# A lower bound for every wave function made of electron pairs in fixed orbitals: 4 electrons in 4 orbitals of fulminic acid with its C–N bond stretched to 1.30 Å

Fulminic acid (CHNO, SMILES C#[N+][O-]), with its C–N bond stretched from 1.15 to 1.30 Å. It lies along z. Bond lengths in Å: N–O 1.18. We keep 4 electrons in 4 localized RHF/cc-pVDZ orbitals, and freeze the other 18. Filled in the mean field: 1 = πx(C–N), 2 = πy(C–N). Empty: 3 = πy*(C–N–O), 4 = πx*(C–N–O).

H = Σ h_pq E_pq + ½ Σ (pq|rs) (E_pq E_rs − δ_qr E_ps), where E_pq = a†_p↑ a_q↑ + a†_p↓ a_q↓. It is defined by these rounded integrals, in millihartree, with h_pq = h_qp and (pq|rs) = (qp|rs) = (rs|pq). Any others are zero.
h11 = −1955, h22 = −1955, h33 = −1538, h44 = −1538, h14 = 121, h23 = 121
(11|11) = 510, (11|22) = 470, (11|33) = 455, (11|44) = 488, (22|22) = 510, (22|33) = 488, (22|44) = 455, (33|33) = 502, (33|44) = 466, (44|44) = 502
(12|12) = 20, (13|13) = 14, (14|14) = 144, (23|23) = 144, (24|24) = 14, (34|34) = 18
(11|14) = −45, (11|23) = −39, (22|14) = −39, (22|23) = −45, (33|14) = −40, (33|23) = −44, (44|14) = −44, (44|23) = −40
(12|13) = −3, (12|24) = −3, (12|34) = 17, (13|24) = 14, (13|34) = −2, (14|23) = 116, (24|34) = −2

Proved bounds are rounded outwards, the gaps between them come from the printed numbers, and a number after “at most” is rounded up. Means, estimates and other approximate numbers below are rounded one at a time, so a list of them can miss its exact total in the last digit, and one that shows as zero may just be small.

Let E be the lowest energy of 4 electrons among states in which each of these orbitals is either empty or doubly occupied (seniority zero). They include perfect pairing, the antisymmetrized geminal power and pair coupled cluster in these orbitals, so a lower bound on E limits the expectation value of H in any of those wave functions.

## Pairs as hard-core bosons

Let b_p = a_p↓ a_p↑ and N_p = b_p†b_p, which is 0 or 1. The b of different orbitals commute, and b_p b_p† = 1 − N_p. On these states
H = Σ_p (2 h_pp + (pp|pp)) N_p + Σ_{p<q} (4 (pp|qq) − 2 K_pq) N_p N_q + Σ_{p<q} K_pq (b_p†b_q + b_q†b_p),
with K_pq = (pq|pq). Count departures from the mean-field state Φ by x_i = 1 − N_i for its filled orbitals and x_a = N_a for its empty ones. Then the first two sums are
D = −4960 + 1560 x1 + 1560 x2 + 882 x3 + 882 x4 + 1840 x1x2 − 1792 x1x3 − 1664 x1x4 − 1664 x2x3 − 1792 x2x4 + 1828 x3x4

## A trial state

Moving a pair from i to a raises D by some Δ. If that were the only excitation, it would have the amplitude −t, with t = K/(Δ/2 + √(Δ²/4 + K²)), and would lower the energy by K t. These are the main ones.

| i → a | K | Δ | t | K t |
| --- | --- | --- | --- | --- |
| 1 → 3 | 14 | 650 | 0.022 | 0.3 |
| 1 → 4 | 144 | 778 | 0.179 | 25.8 |
| 2 → 3 | 144 | 778 | 0.179 | 25.8 |
| 2 → 4 | 14 | 650 | 0.022 | 0.3 |

Tuning the amplitudes numerically for the lowest energy gives
ψ = exp(−0.01 b3†b1 − 0.18 b4†b1 − 0.18 b3†b2 − 0.01 b4†b2) Φ.
Summing exactly over its 6 configurations gives ⟨x⟩ ≈ (0.031, 0.031, 0.031, 0.031). D has the mean −4910.9 and the hops −100.7, both rounded up, so E ≤ −5011.6.

## A nearly linear bound on D

The squares will need a positive multiple of each x, so first get rid of most of D's products. They are large, but they are nearly those of the square of the total charge. With y_i = −x_i and y_a = x_a, the sum Σ y is zero, so we may subtract (Σ λ_p y_p)(Σ y). That takes λ_p + λ_q from the coefficient of each y_p y_q, and λ_p from that of x_p, as x² = x. If every y_p y_q had the same coefficient, taking each λ to be half of it would remove them all. In general we tune the λ numerically for the best final bound, together with the bounds on the products that remain. That tuning allows the square of any combination of the b, or of the b†, and not only the simpler squares in the next section. Tuning the λ, with general squares and nothing rounded, reaches a lower bound of about −5012.0 (computed, not proved). With
λ = (899, 899, 893, 893),
D = −4960 + 661 x1 + 661 x2 − 11 x3 − 11 x4 + 42 x1x2 + 128 x1x4 + 128 x2x3 + 42 x3x4
Keep each positive product k_ia x_i x_a whose filled and empty orbitals are joined by a hop, and drop the other positive products.
That leaves
D ≥ −4960 + 661 x1 + 661 x2 − 11 x3 − 11 x4 + 128 x1x4 + 128 x2x3

## Squares that vanish to first order

To first order in its amplitudes, a state like ψ is annihilated by B_i = b_i† + Σ_a t_ia b_a† and by B_a = b_a + Σ_i t_ia b_i. Subtract Σ z_p B_p†B_p from H. Subtract the square of b_i†b_a + t_ia too, with the weight k_ia, which uses up a kept product and costs k_ia t_ia². That removes the hop between i and a exactly if t_ia = K_ia/(z_i + z_a + k_ia). The squares of the B also contain z_p x_p + r_p (1 − x_p), where r_p = Σ_q z_q t_pq², which we round up, and the r are what lowers the bound. A hop c between two filled or two empty orbitals becomes a square when |c| (x_p + x_q) is added, so that is taken from the x too. The z should be as large as all this allows. Subtracting μ Σ y trades the filled orbitals' coefficients against the empty ones'. The numerically tuned value μ = −335 leaves room for
z = (319, 319, 319, 319)
B1 = b1† + (14/638) b3† + (144/766) b4†
B2 = b2† + (144/766) b3† + (14/638) b4†
B3 = b3 + (14/638) b1 + (144/766) b2
B4 = b4 + (144/766) b1 + (14/638) b2

The squares' cross terms also change the hops between two filled or two empty orbitals, to c = K_pq − Σ_s z_s t_ps t_qs. The table below adds up their unrounded sizes for each orbital, and rounds up. The c are about
17.4 for 1–2, 15.4 for 3–4

| orbital | coefficient of x, with μ | z | r | sizes of its leftover hops | what is left |
| --- | --- | --- | --- | --- | --- |
| 1 | 326 | 319 | 11.43 | 17.4 | 1.03 |
| 2 | 326 | 319 | 11.43 | 17.4 | 1.03 |
| 3 | 324 | 319 | 11.43 | 15.4 | 1.03 |
| 4 | 324 | 319 | 11.43 | 15.4 | 1.03 |

No leftover is negative. The terms k t² add up to at most 9.05. Hence E ≥ −4960 − 11.43 − 11.43 − 11.43 − 11.43 − 9.05 = −5014.77.

The lower bound is at most 3.2 below the upper bound. Evaluating each nonnegative part in ψ shows where that slack lies.

| part | slack |
| --- | --- |
| the squares for the filled orbitals | 0.1 |
| the squares for the empty orbitals | 0.1 |
| the squares for the leftover hops | 2.3 |
| the squares of the b_i†b_a + t | 0.3 |
| the products that were dropped or bounded | 0.1 |
| the leftover terms in x, and rounding | 0.1 |
| rounding of the total and of the rows above | 0.2 |

## Putting the other hops to work

A hop K between two filled or two empty orbitals was paid for by the plain square of b_p + b_q or its adjoint, which doesn't vanish on ψ. Use the square of B_p + B_q instead. It pays for part of the main hops as well, and should win back up to about K Σ_s (t_ps + t_qs)².

| hop | K | estimated gain |
| --- | --- | --- |
| 1–2 | 20 | 1.8 |
| 3–4 | 18 | 1.6 |

Do this for 1–2 and 3–4. So subtract Σ Z_pq B_p†B_q, where the matrix Z has z on its diagonal and these K off it, and is positive definite. The amplitudes must now solve Σ_j Z_ij t_ja + Σ_b t_ib Z_ba + k_ia t_ia = K_ia, and r_p = Σ t_pq Z_qs t_sp. With μ = −336, take
z = (333, 333, 333, 333)
B1 = b1† + 0.0107 b3† + 0.1808 b4†
B2 = b2† + 0.1808 b3† + 0.0107 b4†
B3 = b3 + 0.0107 b1 + 0.1808 b2
B4 = b4 + 0.1808 b1 + 0.0107 b2

The squares' cross terms also change the hops between two filled or two empty orbitals, to c = K_pq − Z_pq − Σ t_ps Z_su t_uq. The table below adds up their unrounded sizes for each orbital, and rounds up. The c are about
−1.9 for 1–2, −1.9 for 3–4

| orbital | coefficient of x, with μ | z | r | sizes of its leftover hops | what is left |
| --- | --- | --- | --- | --- | --- |
| 1 | 325 | 333 | 11 | 1.9 | 1.1 |
| 2 | 325 | 333 | 11 | 1.9 | 1.1 |
| 3 | 325 | 333 | 11.01 | 2 | 1.01 |
| 4 | 325 | 333 | 11.01 | 2 | 1.01 |

No leftover is negative. Rounding the amplitudes leaves hops between filled and empty orbitals whose sizes add up to at most 0.09. The terms k t² add up to at most 8.37. Hence E ≥ −4960 − 11 − 11 − 11.01 − 11.01 − 0.09 − 8.37 = −5012.48.

The lower bound is at most 0.9 below the upper bound. Evaluating each nonnegative part in ψ shows where that slack lies.

| part | slack |
| --- | --- |
| the squares for the filled orbitals | 0.0 |
| the squares for the empty orbitals | 0.0 |
| the squares for the leftover hops | 0.2 |
| the squares of the b_i†b_a + t | 0.3 |
| the products that were dropped or bounded | 0.1 |
| the leftover terms in x, and rounding | 0.2 |
| rounding of the total and of the rows above | 0.1 |

## Testing a natural-orbital functional

Piris's functional PNOF7 prescribes the means of x_p x_q and b_p†b_q directly, without a wave function. Pair the orbitals as 1–4 and 2–3, and let φ_p = √(⟨x_p⟩(1 − ⟨x_p⟩)). The two orbitals of a pair are excited together, with ⟨b_i†b_a⟩ = −φ_i. Orbitals of different pairs are excited independently, and yet have ⟨b_p†b_q⟩ = −φ_p φ_q. With ⟨x⟩ = 0.036 and 0.036 for the pairs, which is near its minimum, and 0 for any other orbital, its energy is about −5015.8. That is below the bound, so no paired state has these means, and some part of the proof must be negative for them.

| part | value for PNOF7 |
| --- | --- |
| the squares for the filled orbitals | −2.4 |
| the squares for the empty orbitals | −2.2 |
| the squares for the leftover hops | 0.5 |
| the squares of the b_i†b_a + t | 0.3 |
| the products that were dropped or bounded | 0.1 |
| the leftover terms in x, and rounding | 0.3 |
| rounding of the total and of the rows above | 0.1 |

## Is the true ground state paired?

Now allow any state, and let E′ be the lowest energy of all. Diagonalizing numerically gives E′ ≈ −5034.59. That is below the lower bound on E, which suggests that the answer is no, but isn't a proof.

H is small enough to diagonalize numerically, so we use the ground state and its energy to choose a short trial state, allowing up to six configurations and 20 determinants in all. For an upper bound, mix these configurations, where |2200⟩ means a†_1↑ a†_1↓ a†_2↑ a†_2↓ acting on the vacuum, and so on:
φ1 = |2200⟩
φ2 = |2020⟩ + |0202⟩
φ3 = |↑↑↓↓⟩ − 2|↑↓↑↓⟩ + |↑↓↓↑⟩ + |↓↑↑↓⟩ − 2|↓↑↓↑⟩ + |↓↓↑↑⟩
The determinant |2200⟩ has the energy −2·1955 − 2·1955 + 510 + 510 + 4·470 − 2·20 = −4960. By the Slater–Condon rules, the lower triangle of ⟨φi|H + 4960|φj⟩ is
φ1: 0
φ2: 288, 1556
φ3: 696, 1188, 11172
Take ψ′ = 20 φ1 − 3 φ2 − φ3. Then ⟨ψ′|H + 4960|ψ′⟩ = −30096 and ⟨ψ′|ψ′⟩ = 430, so E′ ≤ −4960 − 30096/430 ≤ −5029.9.

That is below the bound on E, so every paired wave function in these orbitals misses the true energy by at least 17.4.

## Result

So, rounding outwards, −5012.5 ≤ E ≤ −5011.6 is proved for this Hamiltonian. The window is 0.9 millihartree wide, against the 51.6 by which the upper bound lies below the mean-field determinant. Diagonalizing in floating point gives E ≈ −5011.7, which isn't part of the proof.

# The same method for 4 electrons in 4 orbitals of fulminic acid with its C–N bond stretched to 1.85 Å

Fulminic acid (CHNO, SMILES C#[N+][O-]), with its C–N bond stretched from 1.15 to 1.85 Å. It lies along z. Bond lengths in Å: N–O 1.18. We keep 4 electrons in 4 localized RHF/cc-pVDZ orbitals, and freeze the other 18. Filled in the mean field: 1 = πx(C–N), 2 = πy(C–N). Empty: 3 = πy*(C–N–O), 4 = πx*(C–N–O).

H = Σ h_pq E_pq + ½ Σ (pq|rs) (E_pq E_rs − δ_qr E_ps), where E_pq = a†_p↑ a_q↑ + a†_p↓ a_q↓. It is defined by these rounded integrals, in millihartree, with h_pq = h_qp and (pq|rs) = (qp|rs) = (rs|pq). Any others are zero.
h11 = −1563, h22 = −1563, h33 = −1360, h44 = −1360, h14 = −31, h23 = −31
(11|11) = 422, (11|22) = 391, (11|33) = 378, (11|44) = 404, (22|22) = 422, (22|33) = 404, (22|44) = 378, (33|33) = 469, (33|44) = 436, (44|44) = 469
(12|12) = 16, (13|13) = 12, (14|14) = 146, (23|23) = 146, (24|24) = 12, (34|34) = 17
(11|14) = 14, (11|23) = 10, (22|14) = 10, (22|23) = 14, (33|14) = −63, (33|23) = −71, (44|14) = −71, (44|23) = −63
(12|13) = 2, (12|24) = 2, (12|34) = 13, (13|24) = 12, (13|34) = −4, (14|23) = 122, (24|34) = −4

Let E be the lowest energy of 4 electrons among states in which each of these orbitals is either empty or doubly occupied (seniority zero).

## Pairs as hard-core bosons

On these states
H = Σ_p (2 h_pp + (pp|pp)) N_p + Σ_{p<q} (4 (pp|qq) − 2 K_pq) N_p N_q + Σ_{p<q} K_pq (b_p†b_q + b_q†b_p),
with K_pq = (pq|pq). Count departures from the mean-field state Φ by x_i = 1 − N_i for its filled orbitals and x_a = N_a for its empty ones. Then the first two sums are
D = −3876 + 1172 x1 + 1172 x2 + 561 x3 + 561 x4 + 1532 x1x2 − 1488 x1x3 − 1324 x1x4 − 1324 x2x3 − 1488 x2x4 + 1710 x3x4

## A trial state

| i → a | K | Δ | t | K t |
| --- | --- | --- | --- | --- |
| 1 → 3 | 12 | 245 | 0.049 | 0.6 |
| 1 → 4 | 146 | 409 | 0.3203 | 46.8 |
| 2 → 3 | 146 | 409 | 0.3203 | 46.8 |
| 2 → 4 | 12 | 245 | 0.049 | 0.6 |

Tuning the amplitudes numerically for the lowest energy gives
ψ = exp(−0.01 b3†b1 − 0.31 b4†b1 − 0.31 b3†b2 − 0.01 b4†b2) Φ.
Summing exactly over its 6 configurations gives ⟨x⟩ ≈ (0.088, 0.088, 0.088, 0.088). D has the mean −3802.19 and the hops −165.24, both rounded up, so E ≤ −3967.4.

## A nearly linear bound on D

With y_i = −x_i and y_a = x_a, the sum Σ y is zero, so we may subtract (Σ λ_p y_p)(Σ y). Tuning the λ, with general squares and nothing rounded, reaches a lower bound of about −3972.8 (computed, not proved). With
λ = (700, 700, 788, 788),
D = −3876 + 472 x1 + 472 x2 − 227 x3 − 227 x4 + 132 x1x2 + 164 x1x4 + 164 x2x3 + 134 x3x4
Keep each positive product k_ia x_i x_a whose filled and empty orbitals are joined by a hop, and drop the other positive products.
That leaves
D ≥ −3876 + 472 x1 + 472 x2 − 227 x3 − 227 x4 + 164 x1x4 + 164 x2x3

## Squares that vanish to first order

Subtract Σ z_p B_p†B_p from H. Subtract the square of b_i†b_a + t_ia too, with the weight k_ia, which uses up a kept product and costs k_ia t_ia². That removes the hop between i and a exactly if t_ia = K_ia/(z_i + z_a + k_ia). The numerically tuned value μ = −350 leaves room for
z = (125, 125, 125, 125)
B1 = b1† + (12/250) b3† + (146/414) b4†
B2 = b2† + (146/414) b3† + (12/250) b4†
B3 = b3 + (12/250) b1 + (146/414) b2
B4 = b4 + (146/414) b1 + (12/250) b2

The squares' cross terms also change the hops between two filled or two empty orbitals, to c = K_pq − Σ_s z_s t_ps t_qs. The table below adds up their unrounded sizes for each orbital, and rounds up. The c are about
11.8 for 1–2, 12.8 for 3–4

| orbital | coefficient of x, with μ | z | r | sizes of its leftover hops | what is left |
| --- | --- | --- | --- | --- | --- |
| 1 | 122 | 125 | 15.84 | 11.8 | 1.04 |
| 2 | 122 | 125 | 15.84 | 11.8 | 1.04 |
| 3 | 123 | 125 | 15.84 | 12.8 | 1.04 |
| 4 | 123 | 125 | 15.84 | 12.8 | 1.04 |

No leftover is negative. The terms k t² add up to at most 40.8. Hence E ≥ −3876 − 15.84 − 15.84 − 15.84 − 15.84 − 40.8 = −3980.16.

The lower bound is at most 12.8 below the upper bound.

| part | slack |
| --- | --- |
| the squares for the filled orbitals | 0.8 |
| the squares for the empty orbitals | 0.8 |
| the squares for the leftover hops | 4.6 |
| the squares of the b_i†b_a + t | 4.1 |
| the products that were dropped or bounded | 2.0 |
| the leftover terms in x, and rounding | 0.4 |
| rounding of the total and of the rows above | 0.1 |

## Putting the other hops to work

A hop K between two filled or two empty orbitals was paid for by the plain square of b_p + b_q or its adjoint, which doesn't vanish on ψ. Use the square of B_p + B_q instead.

| hop | K | estimated gain |
| --- | --- | --- |
| 1–2 | 16 | 5.1 |
| 3–4 | 17 | 5.5 |

Do this for 1–2 and 3–4. So subtract Σ Z_pq B_p†B_q, where the matrix Z has z on its diagonal and these K off it, and is positive definite. The amplitudes must now solve Σ_j Z_ij t_ja + Σ_b t_ib Z_ba + k_ia t_ia = K_ia, and r_p = Σ t_pq Z_qs t_sp. With μ = −350, take
z = (134, 134, 135, 135)
B1 = b1† + 0.0033 b3† + 0.3369 b4†
B2 = b2† + 0.3369 b3† + 0.0033 b4†
B3 = b3 + 0.0033 b1 + 0.3369 b2
B4 = b4 + 0.3369 b1 + 0.0033 b2

The squares' cross terms also change the hops between two filled or two empty orbitals, to c = K_pq − Z_pq − Σ t_ps Z_su t_uq. The table below adds up their unrounded sizes for each orbital, and rounds up. The c are about
−2.2 for 1–2, −2.1 for 3–4

| orbital | coefficient of x, with μ | z | r | sizes of its leftover hops | what is left |
| --- | --- | --- | --- | --- | --- |
| 1 | 122 | 134 | 15.37 | 2.3 | 1.07 |
| 2 | 122 | 134 | 15.37 | 2.3 | 1.07 |
| 3 | 123 | 135 | 15.25 | 2.2 | 1.05 |
| 4 | 123 | 135 | 15.25 | 2.2 | 1.05 |

No leftover is negative. Rounding the amplitudes leaves hops between filled and empty orbitals whose sizes add up to at most 0.04. The terms k t² add up to at most 37.23. Hence E ≥ −3876 − 15.37 − 15.37 − 15.25 − 15.25 − 0.04 − 37.23 = −3974.51.

The lower bound is at most 7.2 below the upper bound.

| part | slack |
| --- | --- |
| the squares for the filled orbitals | 0.2 |
| the squares for the empty orbitals | 0.2 |
| the squares for the leftover hops | 0.7 |
| the squares of the b_i†b_a + t | 3.5 |
| the products that were dropped or bounded | 2.0 |
| the leftover terms in x, and rounding | 0.4 |
| rounding of the total and of the rows above | 0.2 |

## Testing a natural-orbital functional

Piris's functional PNOF7 prescribes the means of x_p x_q and b_p†b_q directly, without a wave function. Pair the orbitals as 1–4 and 2–3, and let φ_p = √(⟨x_p⟩(1 − ⟨x_p⟩)). With ⟨x⟩ = 0.1 and 0.1 for the pairs, which is near its minimum, and 0 for any other orbital, its energy is about −3977.0. That is below the bound, so no paired state has these means, and some part of the proof must be negative for them.

| part | value for PNOF7 |
| --- | --- |
| the squares for the filled orbitals | −5.4 |
| the squares for the empty orbitals | −5.7 |
| the squares for the leftover hops | 1.7 |
| the squares of the b_i†b_a + t | 3.7 |
| the products that were dropped or bounded | 2.7 |
| the leftover terms in x, and rounding | 0.5 |

## Is the true ground state paired?

Now allow any state, and let E′ be the lowest energy of all. Diagonalizing numerically gives E′ ≈ −3996.80. That is below the lower bound on E, which suggests that the answer is no, but isn't a proof.

H is small enough to diagonalize numerically, so we use the ground state and its energy to choose a short trial state, allowing up to six configurations and 20 determinants in all. For an upper bound, mix these configurations, where |↑02↓⟩ means a†_1↑ a†_3↑ a†_3↓ a†_4↓ acting on the vacuum, and so on:
φ1 = |2200⟩
φ2 = |2020⟩ + |0202⟩
φ3 = |↑↑↓↓⟩ − 2|↑↓↑↓⟩ + |↑↓↓↑⟩ + |↓↑↑↓⟩ − 2|↓↑↓↑⟩ + |↓↓↑↑⟩
φ4 = |↑02↓⟩ − |↓02↑⟩ + |0↑↓2⟩ − |0↓↑2⟩
The determinant |2200⟩ has the energy −2·1563 − 2·1563 + 422 + 422 + 4·391 − 2·16 = −3876. By the Slater–Condon rules, the lower triangle of ⟨φi|H + 3876|φj⟩ is
φ1: 0
φ2: 292, 818
φ3: 732, 1308, 6714
φ4: 0, −556, −1812, 4328
Take ψ′ = 50 φ1 − 11 φ2 − 3 φ3 − 3 φ4. Then ⟨ψ′|H + 3876|ψ′⟩ = −325428 and ⟨ψ′|ψ′⟩ = 2886, so E′ ≤ −3876 − 325428/2886 ≤ −3988.7.

That is below the bound on E, so every paired wave function in these orbitals misses the true energy by at least 14.1.

## Result

So, rounding outwards, −3974.6 ≤ E ≤ −3967.4 is proved for this Hamiltonian. The window is 7.2 millihartree wide, against the 91.4 by which the upper bound lies below the mean-field determinant. Diagonalizing in floating point gives E ≈ −3967.8, which isn't part of the proof.

# The same method for 4 electrons in 4 orbitals of fulminic acid with its C–N bond stretched to 2.65 Å

Fulminic acid (CHNO, SMILES C#[N+][O-]), with its C–N bond stretched from 1.15 to 2.65 Å. It lies along z. Bond lengths in Å: N–O 1.18. We keep 4 electrons in 4 localized RHF/cc-pVDZ orbitals, and freeze the other 18. Filled in the mean field: 1 = πx(C–N), 2 = πy(C–N). Empty: 3 = πy*(C–N–O), 4 = πx*(C–N–O).

H = Σ h_pq E_pq + ½ Σ (pq|rs) (E_pq E_rs − δ_qr E_ps), where E_pq = a†_p↑ a_q↑ + a†_p↓ a_q↓. It is defined by these rounded integrals, in millihartree, with h_pq = h_qp and (pq|rs) = (qp|rs) = (rs|pq). Any others are zero.
h11 = −1407, h22 = −1407, h33 = −1060, h44 = −1060, h14 = −206, h23 = −206
(11|11) = 412, (11|22) = 377, (11|33) = 284, (11|44) = 301, (22|22) = 412, (22|33) = 301, (22|44) = 284, (33|33) = 491, (33|44) = 454, (44|44) = 491
(12|12) = 17, (13|13) = 8, (14|14) = 120, (23|23) = 120, (24|24) = 8, (34|34) = 18
(11|14) = 79, (11|23) = 67, (22|14) = 67, (22|23) = 79, (33|14) = −94, (33|23) = −105, (44|14) = −105, (44|23) = −94
(12|13) = 6, (12|24) = 6, (12|34) = 8, (13|24) = 8, (13|34) = −6, (14|23) = 104, (24|34) = −6

Let E be the lowest energy of 4 electrons among states in which each of these orbitals is either empty or doubly occupied (seniority zero).

## Pairs as hard-core bosons

On these states
H = Σ_p (2 h_pp + (pp|pp)) N_p + Σ_{p<q} (4 (pp|qq) − 2 K_pq) N_p N_q + Σ_{p<q} K_pq (b_p†b_q + b_q†b_p),
with K_pq = (pq|pq). Count departures from the mean-field state Φ by x_i = 1 − N_i for its filled orbitals and x_a = N_a for its empty ones. Then the first two sums are
D = −3330 + 928 x1 + 928 x2 + 455 x3 + 455 x4 + 1474 x1x2 − 1120 x1x3 − 964 x1x4 − 964 x2x3 − 1120 x2x4 + 1780 x3x4

## A trial state

| i → a | K | Δ | t | K t |
| --- | --- | --- | --- | --- |
| 1 → 3 | 8 | 263 | 0.030 | 0.2 |
| 1 → 4 | 120 | 419 | 0.266 | 31.9 |
| 2 → 3 | 120 | 419 | 0.266 | 31.9 |
| 2 → 4 | 8 | 263 | 0.030 | 0.2 |

Tuning the amplitudes numerically for the lowest energy gives
ψ = exp(−0.24 b4†b1 − 0.24 b3†b2) Φ.
Summing exactly over its 4 configurations gives ⟨x⟩ ≈ (0.054, 0.054, 0.054, 0.054). D has the mean −3281.3 and the hops −108.9, both rounded up, so E ≤ −3390.2.

## A nearly linear bound on D

With y_i = −x_i and y_a = x_a, the sum Σ y is zero, so we may subtract (Σ λ_p y_p)(Σ y). Tuning the λ, with general squares and nothing rounded, reaches a lower bound of about −3395.4 (computed, not proved). With
λ = (484, 484, 636, 636),
D = −3330 + 444 x1 + 444 x2 − 181 x3 − 181 x4 + 506 x1x2 + 156 x1x4 + 156 x2x3 + 508 x3x4
Keep each positive product k_ia x_i x_a whose filled and empty orbitals are joined by a hop, and drop the other positive products.
That leaves
D ≥ −3330 + 444 x1 + 444 x2 − 181 x3 − 181 x4 + 156 x1x4 + 156 x2x3

## Squares that vanish to first order

Subtract Σ z_p B_p†B_p from H. Subtract the square of b_i†b_a + t_ia too, with the weight k_ia, which uses up a kept product and costs k_ia t_ia². That removes the hop between i and a exactly if t_ia = K_ia/(z_i + z_a + k_ia). The numerically tuned value μ = −313 leaves room for
z = (127, 127, 127, 127)
B1 = b1† + (8/254) b3† + (120/410) b4†
B2 = b2† + (120/410) b3† + (8/254) b4†
B3 = b3 + (8/254) b1 + (120/410) b2
B4 = b4 + (120/410) b1 + (8/254) b2

The squares' cross terms also change the hops between two filled or two empty orbitals, to c = K_pq − Σ_s z_s t_ps t_qs. The table below adds up their unrounded sizes for each orbital, and rounds up. The c are about
14.7 for 1–2, 15.7 for 3–4

| orbital | coefficient of x, with μ | z | r | sizes of its leftover hops | what is left |
| --- | --- | --- | --- | --- | --- |
| 1 | 131 | 127 | 11.01 | 14.7 | 0.31 |
| 2 | 131 | 127 | 11.01 | 14.7 | 0.31 |
| 3 | 132 | 127 | 11.01 | 15.7 | 0.31 |
| 4 | 132 | 127 | 11.01 | 15.7 | 0.31 |

No leftover is negative. The terms k t² add up to at most 26.73. Hence E ≥ −3330 − 11.01 − 11.01 − 11.01 − 11.01 − 26.73 = −3400.77.

The lower bound is at most 10.6 below the upper bound.

| part | slack |
| --- | --- |
| the squares for the filled orbitals | 0.9 |
| the squares for the empty orbitals | 0.9 |
| the squares for the leftover hops | 3.3 |
| the squares of the b_i†b_a + t | 2.3 |
| the products that were dropped or bounded | 3.0 |
| the leftover terms in x, and rounding | 0.1 |
| rounding of the total and of the rows above | 0.1 |

## Putting the other hops to work

A hop K between two filled or two empty orbitals was paid for by the plain square of b_p + b_q or its adjoint, which doesn't vanish on ψ. Use the square of B_p + B_q instead.

| hop | K | estimated gain |
| --- | --- | --- |
| 1–2 | 17 | 3.6 |
| 3–4 | 18 | 3.8 |

Do this for 1–2 and 3–4. So subtract Σ Z_pq B_p†B_q, where the matrix Z has z on its diagonal and these K off it, and is positive definite. The amplitudes must now solve Σ_j Z_ij t_ja + Σ_b t_ib Z_ba + k_ia t_ia = K_ia, and r_p = Σ t_pq Z_qs t_sp. With μ = −312, take
z = (141, 141, 140, 140)
B1 = b1† − 0.0058 b3† + 0.2751 b4†
B2 = b2† + 0.2751 b3† − 0.0058 b4†
B3 = b3 − 0.0058 b1 + 0.2751 b2
B4 = b4 + 0.2751 b1 − 0.0058 b2

The squares' cross terms also change the hops between two filled or two empty orbitals, to c = K_pq − Z_pq − Σ t_ps Z_su t_uq. The table below adds up their unrounded sizes for each orbital, and rounds up. The c are about
−0.9 for 1–2, −0.8 for 3–4

| orbital | coefficient of x, with μ | z | r | sizes of its leftover hops | what is left |
| --- | --- | --- | --- | --- | --- |
| 1 | 132 | 141 | 10.55 | 1 | 0.55 |
| 2 | 132 | 141 | 10.55 | 1 | 0.55 |
| 3 | 131 | 140 | 10.63 | 0.9 | 0.73 |
| 4 | 131 | 140 | 10.63 | 0.9 | 0.73 |

No leftover is negative. Rounding the amplitudes leaves hops between filled and empty orbitals whose sizes add up to at most 0.04. The terms k t² add up to at most 23.62. Hence E ≥ −3330 − 10.55 − 10.55 − 10.63 − 10.63 − 0.04 − 23.62 = −3396.02.

The lower bound is at most 5.9 below the upper bound.

| part | slack |
| --- | --- |
| the squares for the filled orbitals | 0.3 |
| the squares for the empty orbitals | 0.3 |
| the squares for the leftover hops | 0.2 |
| the squares of the b_i†b_a + t | 1.6 |
| the products that were dropped or bounded | 3.0 |
| the leftover terms in x, and rounding | 0.2 |
| rounding of the total and of the rows above | 0.3 |

## Testing a natural-orbital functional

Piris's functional PNOF7 prescribes the means of x_p x_q and b_p†b_q directly, without a wave function. Pair the orbitals as 1–4 and 2–3, and let φ_p = √(⟨x_p⟩(1 − ⟨x_p⟩)). With ⟨x⟩ = 0.062 and 0.062 for the pairs, which is near its minimum, and 0 for any other orbital, its energy is about −3395.8. That is very close to the proved bound, so we draw no conclusion from it.

## Is the true ground state paired?

Now allow any state, and let E′ be the lowest energy of all. Diagonalizing numerically gives E′ ≈ −3498.08. That is below the lower bound on E, which suggests that the answer is no, but isn't a proof.

H is small enough to diagonalize numerically, so we use the ground state and its energy to choose a short trial state, allowing up to six configurations and 20 determinants in all. For an upper bound, mix these configurations, where |↑20↓⟩ means a†_1↑ a†_2↑ a†_2↓ a†_4↓ acting on the vacuum, and so on:
φ1 = |2200⟩
φ2 = |2020⟩ + |0202⟩
φ3 = |2↑↓0⟩ − |2↓↑0⟩ + |↑20↓⟩ − |↓20↑⟩
φ4 = |↑↑↓↓⟩ − |↑↓↑↓⟩ − |↓↑↓↑⟩ + |↓↓↑↑⟩
φ5 = |↑02↓⟩ − |↓02↑⟩ + |0↑↓2⟩ − |0↓↑2⟩
The determinant |2200⟩ has the energy −2·1407 − 2·1407 + 412 + 412 + 4·377 − 2·17 = −3330. By the Slater–Condon rules, the lower triangle of ⟨φi|H + 3330|φj⟩ is
φ1: 0
φ2: 240, 838
φ3: 4, −732, 1516
φ4: 400, 800, −1232, 2446
φ5: 0, −1236, 1280, −2704, 5220
Take ψ′ = 10 φ1 − 3 φ2 − 2 φ3 − 2 φ4 − φ5. Then ⟨ψ′|H + 3330|ψ′⟩ = −24102 and ⟨ψ′|ψ′⟩ = 154, so E′ ≤ −3330 − 24102/154 ≤ −3486.5.

That is below the bound on E, so every paired wave function in these orbitals misses the true energy by at least 90.4.

## Result

So, rounding outwards, −3396.1 ≤ E ≤ −3390.2 is proved for this Hamiltonian. The window is 5.9 millihartree wide, against the 60.2 by which the upper bound lies below the mean-field determinant. Diagonalizing in floating point gives E ≈ −3391.8, which isn't part of the proof.